CH⁶⁺ at a bond length of 4, 5fδ state: a lower bound for an excited state, by cutting at its nodes

An electron moves around two fixed nuclei on the z axis: A, of charge 6, at z = −2, and B, of charge 1, at z = 2. Its distances are a from A and b from B. In atomic units, without the constant Coulomb energy between A and B,
  H = −∇²/2 + V, with V = −6/a − 1/b.
Use the prolate spheroidal coordinates λ = (a + b)/4 and μ = (a − b)/4, and let p = λ² − μ², so that λ ≥ 1, −1 ≤ μ ≤ 1 and V = 5μ/(2p) − 7λ/(2p). The eigenfunctions with angular momentum 2 about the axis can be taken to be (x + iy)² times a function of λ times a function of μ. E is the energy of the one with one node in λ and one node in μ, named here by its united-atom limit. Numerically, E ≈ −0.906072 (computed). The task is to prove E ≥ −0.9066 without a basis set.

With the factor (x + iy)² taken out, 8p(H + 0.9066) acts as the sum of
  L = −(λ² − 1)∂²/∂λ² − 6λ∂/∂λ + 7.2528λ² − 28λ and
  M = −(1 − μ²)∂²/∂μ² + 6μ∂/∂μ + 20μ − 7.2528μ².
Let F be L's eigenvalue with one node, and G be M's with one node. If −0.9066 is replaced by a higher energy, F + G falls, because p > 0, and it vanishes at E. So the claim is that F + G ≥ 0. Numerically F ≈ −2.3167 and G ≈ 2.3359, so the two lower bounds can afford to lose 0.0192 between them.

To bound an eigenvalue with n nodes, cut the range at any n points. Vanishing there is n conditions, so by the min–max principle the eigenvalue is at least the lowest of the pieces' own lowest eigenvalues, for functions that vanish at the cuts. Nothing is lost if the cuts are at the true nodes. By Barta's inequality, a piece's lowest eigenvalue is at least the infimum of w = Lφ/φ, or Mφ/φ, for any smooth φ that is positive inside it. Take φ to be exp(−S) times a factor that vanishes at the cuts, with separate coefficients in S on each piece. Each round works on one variable, and first tries moving its cuts, if any are free to move. If there are none, or that wins back too little of the loss, it adds a term instead. The terms to try are drawn at random from a short list, with some constants sized from the computed mean of λ on its outermost piece. They are judged by the total over the pieces, since moving the cuts can share out a gain. Optimized values are only computed. The losses come from the printed numbers, as does the final percentage, which is rounded up.

A hydrogen-like 5f orbital with this energy has its radial node at r ≈ 2.97. At that distance from the axis in the midplane, λ = √(1 + 0.25r²), so first cut at λ = 1.8.
On 1 ≤ λ ≤ 1.8, with φ = (1.8 − λ) exp(−αλ),
  w = −α²(λ² − 1) + (6α − 28)λ + 7.2528λ² − 2α(λ² − 1)/(1.8 − λ) + 6λ/(1.8 − λ).
The best choice is α ≈ 2.25, for which inf w ≈ −0.75.
On λ ≥ 1.8, with φ = (λ − 1.8) exp(−αλ),
  w = −α²(λ² − 1) + (6α − 28)λ + 7.2528λ² + 2α(λ² − 1)/(λ − 1.8) − 6λ/(λ − 1.8).
The best choice is α ≈ 2.411, for which inf w ≈ −4.68.

First cut μ at the node of the united atom's spherical harmonic, μ = 0.
On −1 ≤ μ ≤ 0, with φ = −μ exp(−αμ),
  w = 2α(1 − μ²)/μ + 6 − α²(1 − μ²) + (20 − 6α)μ − 7.2528μ².
The best choice is α ≈ 0.000, for which inf w ≈ −21.3.
On 0 ≤ μ ≤ 1, with φ = μ exp(−αμ),
  w = 2α(1 − μ²)/μ + 6 − α²(1 − μ²) + (20 − 6α)μ − 7.2528μ².
The best choice is α ≈ 0.756, for which inf w ≈ 13.7.

Round 1. The bounds lose 2.4 on F and 24 on G, so work on G. The lowest piece is −1 ≤ μ ≤ 0. A piece's level rises as it shrinks, so adjust the cut numerically, towards equal bounds. Rounded, the new cut is at μ = −0.566, and inf w on the pieces is 1.56 and 1.59.

Round 2. The bounds lose 2.4 on F and 0.78 on G, so work on F. The lowest piece is λ ≥ 1.8. A piece's level rises as it shrinks, so adjust the cut numerically, towards equal bounds. Rounded, the new cut is at λ = 1.9, and inf w on the pieces is −2.87 and −2.78.

Round 3. The bounds lose 0.55 on F and 0.78 on G, so work on G. An attempt to move the cut gains little. The piece whose bound is furthest below its own computed level is −0.566 ≤ μ ≤ 1, where the best S is about 2.4984μ, for which w is 2.33, 2.57, 2.55, 2.23 and 1.78 at μ = −0.5, −0.1, 0.2, 0.6 and 0.9. Try another term in S:
  term | inf w on each piece
  ln(1 + μ²) | 1.85, 2.38
  ln(2 + μ) | 1.87, 2.37
  1/(2 + μ) | 1.86, 2.34
  μ³ | 1.87, 2.14
Keep ln(2 + μ), which has the highest total, so that S = αμ + β ln(2 + μ).

Round 4. The bounds lose 0.55 on F and 0.47 on G, so work on F. An attempt to move the cut gains little. The piece whose bound is furthest below its own computed level is λ ≥ 1.9, where the best S is about 2.33λ, for which w is 4.48, −2.15, −1.95, 14.39 and 105.46 at λ = 2, 2.4, 3.4, 5.7 and 10.3. Try another term in S:
  term | inf w on each piece
  λ² | −2.637, −2.779
  1/(3 + λ) | −2.599, −2.067
  ln(λ) | −2.602, −2.026
On the unbounded piece, λ² or λ³ would send w to −∞, so neither is ever used there, and the last entry in such a row is just the old bound.
Keep ln(λ), which has the highest total, so that S = αλ + β ln(λ).

Round 5. The bounds lose 0.29 on F and 0.47 on G, so work on G. The lowest piece is −1 ≤ μ ≤ −0.566. A piece's level rises as it shrinks, so adjust the cut numerically, towards equal bounds. Rounded, the new cut is at μ = −0.5722, and inf w on the pieces is 2.236 and 2.239.

Round 6. The bounds lose 0.29 on F and 0.100 on G, so work on F. The lowest piece is 1 ≤ λ ≤ 1.9. A piece's level rises as it shrinks, so adjust the cut numerically, towards equal bounds. Rounded, the new cut is at λ = 1.8874, and inf w on the pieces is −2.362 and −2.361.

Round 7. The bounds lose 0.045 on F and 0.100 on G, so work on G. An attempt to move the cut gains little. The piece whose bound is furthest below its own computed level is −0.5722 ≤ μ ≤ 1, where the best S is about 2.1574μ + 0.69 ln(2 + μ), for which w is 3.498, 2.259, 2.444, 2.562 and 2.371 at μ = −0.5, −0.1, 0.2, 0.6 and 0.9. Try another term in S:
  term | inf w on each piece
  1/(2 − μ) | 2.244, 2.369
  ln(1 + μ²) | 2.243, 2.250
  ln(2 − μ) | 2.243, 2.372
  μ⁴ | 2.243, 2.328
Keep ln(2 − μ), which has the highest total, so that S = αμ + β ln(2 + μ) + γ ln(2 − μ).

Round 8. The bounds lose 0.045 on F and 0.093 on G, so work on G. The lowest piece is −1 ≤ μ ≤ −0.5722. A piece's level rises as it shrinks, so adjust the cut numerically, towards equal bounds. Rounded, the new cut is at μ = −0.57375, and inf w on the pieces is 2.3355 and 2.3355.

Round 9. The bounds lose 0.045 on F and 0.0004 on G, so work on F. An attempt to move the cut gains little. The piece whose bound is furthest below its own computed level is λ ≥ 1.8874, where the best S is about 2.60933λ − 0.754 ln(λ), for which w is −2.205, −2.291, −2.309, 0.222 and 18.613 at λ = 2, 2.4, 3.4, 5.7 and 10.3. Try another term in S:
  term | inf w on each piece
  1/λ | −2.3323, −2.3008
  ln(3 + λ) | −2.3346, −2.3221
  1/(1 + λ) | −2.3336, −2.3390
  λ³ | −2.3394, −2.3606
Keep 1/λ, which has the highest total, so that S = αλ + β ln(λ) + γ/λ.

The bounds are now about −2.3323 and 2.3355, whose sum is safely positive. So it is enough to prove F ≥ −2.334 and G ≥ 2.334. On each piece, try subsets of the terms, and keep the fewest that leave room for rounding. Round their coefficients one at a time, optimizing the rest again. With these rounded coefficients, each piece's inequality is one for a polynomial on an interval, and is proved by Bernstein subdivision:
  1 ≤ λ ≤ 1.8874: φ = (1.8874 − λ) exp(−S) with S = 2.634λ − 0.93 ln(λ) − 0.24/λ gives w ≥ −2.334
  λ ≥ 1.8874: φ = (λ − 1.8874) exp(−S) with S = 2.682λ − 1.1 ln(λ) − 0.4/λ gives w ≥ −2.334
  −1 ≤ μ ≤ −0.57375: φ = (−0.57375 − μ) exp(−S) with S = 2.7055μ + 0.36 ln(2 − μ) gives w ≥ 2.334
  −0.57375 ≤ μ ≤ 1: φ = (0.57375 + μ) exp(−S) with S = 2.7035μ + 0.354 ln(2 − μ) gives w ≥ 2.334
Hence F + G ≥ 0, and E ≥ −0.9066, which is within 0.059% of the computed E.